Levels of a cored logarithmic potential, bounded by its classical partition function

In the continuum in three dimensions, H = −∇² + V(r) (ħ = 1, mass ½), with V(r) = 10 ln(1 + r²). Bound the lowest level E for ℓ = 0, 1, 2, 4, 8, 9 and 10, from integrals of the Boltzmann factor e^(−tV). Errors, in brackets, are relative to the kinetic energy.

Bounds are rounded outwards (lower ones down, upper ones up). Errors come from the printed numbers, unless stated otherwise.

Dividing out r^ℓ makes each of these levels a ground state in D = 3 + 2ℓ dimensions. There the classical partition function is Z = cJ/t^(D/2), with J = ∫r^(D−1) e^(−tV) dr and c = 2^(1−D)/Γ(D/2). Golden–Thompson gives e^(−tE) ≤ Z for every t (Symanzik's bound). One can instead bound the kinetic energy by the density's entropy (log-Sobolev), and then use Gibbs' variational principle. That raises the bound to E ≥ (D ln(e/2) − ln Z)/t, which is exact for an oscillator. For comparison, Hardy's inequality gives E ≥ min[V + 0.25(D − 2)²/r²]. From above, ψ = e^(−tV/2) has the energy ⟨V⟩ + 0.25t²⟨V′²⟩, where V′ = 20r/(1 + r²). Integrals are enclosed in interval arithmetic, and errors are measured from the middle of a validated node count's interval.

For ℓ = 0, D = 3, c = 1/(2√π) and 8.0140 < E < 8.0141, with a kinetic energy near 3.42.
- Hardy's inequality gives the minimum of V + 0.25/r², at r ≈ 0.41, so E ≥ 3.04 (145%).
- Symanzik, at t = 0.56: J ≈ 0.04904 and ln Z ≈ −3.411, so E ≥ 6.09 (56%).
- Log-Sobolev, at t = 0.45: J ≈ 0.076190, so tE is at least about 0.9206 + 2.6423, and E ≥ 7.917 (2.8%). Numerically, Gibbs' step causes 81% of the unrounded error.
- The trial state, at t = 0.46: ⟨V⟩ ≈ 4.519 and ⟨V′²⟩ ≈ 72.205, so E ≤ 8.34 (9.5%).

The log-Sobolev bound in the other sectors:
ℓ | c | t | J | ln Z | lower
1 | 1/(12√π) | 0.52 | 0.03152 | −4.880 | 12.33 (3.8%)
2 | 1/(120√π) | 0.59 | 0.02038 | −7.406 | 16.19 (4.5%)
4 | 1/(30240√π) | 0.75 | 0.01399 | −13.576 | 22.60 (5.5%)
8 | 1/(17643225600√π) | 1.1 | 0.01457 | −29.300 | 31.93 (6.4%)
9 | 1/(670442572800√π) | 1.2 | 0.01258 | −34.094 | 33.78 (6.5%)
10 | 1/(28158588057600√π) | 1.3 | 0.01101 | −39.067 | 35.48 (6.6%)

The other two lower bounds, the trial state's upper bound, and the true level with its uncertified kinetic energy:
ℓ | Hardy | Symanzik | trial state | E between | ⟨T⟩
1 | 8.45 (81%) | 9.63 (58%) | 13.19 (13%) | 12.520 and 12.521 | 5.01
2 | 13.08 (55%) | 12.83 (59%) | 17.53 (17%) | 16.469 and 16.470 | 6.18
4 | 20.58 (32%) | 18.33 (61%) | 24.95 (25%) | 23.025 and 23.026 | 7.69
8 | 31.00 (17%) | 26.76 (64%) | 36.22 (41%) | 32.507 and 32.508 | 8.99
9 | 33.00 (15%) | 28.47 (64%) | 38.61 (46%) | 34.371 and 34.372 | 9.15
10 | 34.83 (14%) | 30.05 (65%) | 40.66 (49%) | 36.088 and 36.089 | 9.28

Hardy beats Symanzik for ℓ = 2, 4, 8, 9 and 10, but never beats log-Sobolev here.